Local energies for the quantum dimer model on a graph of twelve sites and 15 bonds

The bonds ⟨ij⟩ are 1–2, 2–3, 2–4, 3–5, 3–6, 4–6, 4–7, 6–8, 6–9, 7–9, 8–10, 8–11, 9–11, 10–12, 11–12. The states are the coverings of all sites by disjoint bonds. Each way of re-pairing two dimers has amplitude −t, and adds v to the energy of the covering that allows it. Enclose the lowest eigenvalue E₀ for
  (a) t = 1; v = 5
  (b) t = 1; v = 0
  (c) t = 3; v = 1

Bounds are rounded outwards (lower ones down, upper ones up). Percentages come from the rounded numbers as printed.

(a) No off-diagonal element is positive, so by Perron–Frobenius some ground state is nonnegative and has every symmetry. The amplitudes are ψ₁ on [1–2 3–5 4–6 7–9 8–10 11–12], ψ₂ on [1–2 3–5 4–6 7–9 8–11 10–12], ψ₃ on [1–2 3–5 4–7 6–8 9–11 10–12], ψ₄ on [1–2 3–5 4–7 6–9 8–10 11–12], ψ₅ on [1–2 3–5 4–7 6–9 8–11 10–12]. On the amplitudes, H acts as
  (Hψ)₁ = 10ψ₁ − ψ₂ − ψ₄
  (Hψ)₂ = −ψ₁ + 10ψ₂ − ψ₅
  (Hψ)₃ = 5ψ₃ − ψ₅
  (Hψ)₄ = −ψ₁ + 10ψ₄ − ψ₅
  (Hψ)₅ = −ψ₂ − ψ₃ − ψ₄ + 15ψ₅
The row sums are 8, 8, 4, 8, 12, so E₀ ≥ 4 (Gershgorin).

For any positive ψ, the lowest level is a weighted average of the entry-by-entry ratios Hψ/ψ, as the overlap of ψ with that nonnegative ground state shows. So the least ratio is a lower bound (Barta), while ⟨H⟩ is an upper bound. ψ = (1, 1, 6, 1, 1) gives Hψ = (8, 8, 29, 8, 7), with ratios of about 8, 8, 4.83, 8, 7. The least gives E₀ ≥ 29/6 ≥ 4.8333, and ⟨H⟩ = (8 + 8 + 174 + 8 + 7)/(1 + 1 + 36 + 1 + 1) = 41/8 = 5.125.

ψ = (1, 1, 18, 1, 2) gives Hψ = (8, 7, 88, 7, 10), with ratios of about 8, 7, 4.89, 7, 5. The least gives E₀ ≥ 44/9 ≥ 4.8888, and ⟨H⟩ = (8 + 7 + 1584 + 7 + 20)/(1 + 1 + 324 + 1 + 4) = 1626/331 ≤ 4.9124.

ψ = (1, 2, 86, 2, 9) gives Hψ = (6, 10, 421, 10, 45), with ratios of about 6, 5, 4.90, 5, 5. The least gives E₀ ≥ 421/86 ≥ 4.8953, and ⟨H⟩ = (6 + 20 + 36206 + 20 + 405)/(1 + 4 + 7396 + 4 + 81) ≤ 4.8968.

Hence 4.8953 ≤ E₀ ≤ 4.8968, a gap of 1.5% of the trial energy's depth below the best unsymmetrized configuration (at 5). Numerically (uncertified) E₀ ≈ 4.89668, so the lower bound has 92% of the slack.

(b) Now
  (Hψ)₁ = −ψ₂ − ψ₄
  (Hψ)₂ = −ψ₁ − ψ₅
  (Hψ)₃ = −ψ₅
  (Hψ)₄ = −ψ₁ − ψ₅
  (Hψ)₅ = −ψ₂ − ψ₃ − ψ₄
The row sums are −2, −2, −1, −2, −3, so E₀ ≥ −3.

ψ = (5, 5, 3, 5, 6) gives Hψ = (−10, −11, −6, −11, −13), with ratios of about −2, −2.2, −2, −2.2, −2.17. The least gives E₀ ≥ −11/5 = −2.2, and ⟨H⟩ = (−50 − 55 − 18 − 55 − 78)/(25 + 25 + 9 + 25 + 36) = −32/15 ≤ −2.1333.

ψ = (13, 14, 8, 14, 17) gives Hψ = (−28, −30, −17, −30, −36), with ratios of about −2.15, −2.14, −2.125, −2.14, −2.12. The least gives E₀ ≥ −28/13 ≥ −2.1539, and ⟨H⟩ = (−364 − 420 − 136 − 420 − 612)/(169 + 196 + 64 + 196 + 289) = −976/457 ≤ −2.1356.

ψ = (62, 66, 37, 66, 79) gives Hψ = (−132, −141, −79, −141, −169), with ratios of about −2.13, −2.14, −2.14, −2.14, −2.14. The least gives E₀ ≥ −169/79 ≥ −2.1393, and ⟨H⟩ = (−8184 − 9306 − 2923 − 9306 − 13351)/(3844 + 4356 + 1369 + 4356 + 6241) ≤ −2.1357.

Hence −2.1393 ≤ E₀ ≤ −2.1357, a gap of 0.17% of the trial energy's depth below the best unsymmetrized configuration (at 0). Numerically E₀ ≈ −2.13578, so the lower bound has 98% of the slack.

(c) Now
  (Hψ)₁ = 2ψ₁ − 3ψ₂ − 3ψ₄
  (Hψ)₂ = −3ψ₁ + 2ψ₂ − 3ψ₅
  (Hψ)₃ = ψ₃ − 3ψ₅
  (Hψ)₄ = −3ψ₁ + 2ψ₄ − 3ψ₅
  (Hψ)₅ = −3ψ₂ − 3ψ₃ − 3ψ₄ + 3ψ₅
The row sums are −4, −4, −2, −4, −6, so E₀ ≥ −6.

ψ = (5, 5, 4, 5, 6) gives Hψ = (−20, −23, −14, −23, −24), with ratios −4, −4.6, −3.5, −4.6, −4. The least gives E₀ ≥ −23/5 = −4.6, and ⟨H⟩ = (−100 − 115 − 56 − 115 − 144)/(25 + 25 + 16 + 25 + 36) = −530/127 ≤ −4.1732.

ψ = (11, 11, 7, 11, 12) gives Hψ = (−44, −47, −29, −47, −51), with ratios of about −4, −4.27, −4.14, −4.27, −4.25. The least gives E₀ ≥ −47/11 ≥ −4.2728, and ⟨H⟩ = (−484 − 517 − 203 − 517 − 612)/(121 + 121 + 49 + 121 + 144) = −2333/556 ≤ −4.1960.

ψ = (59, 61, 39, 61, 67) gives Hψ = (−248, −256, −162, −256, −282), with ratios of about −4.20, −4.20, −4.15, −4.20, −4.21. The least gives E₀ ≥ −282/67 ≥ −4.2090, and ⟨H⟩ = (−14632 − 15616 − 6318 − 15616 − 18894)/(3481 + 3721 + 1521 + 3721 + 4489) ≤ −4.1974.

Hence −4.2090 ≤ E₀ ≤ −4.1974, a gap of 0.22% of the trial energy's depth below the best unsymmetrized configuration (at 1). Numerically E₀ ≈ −4.1975, so the lower bound has over 99% of the slack.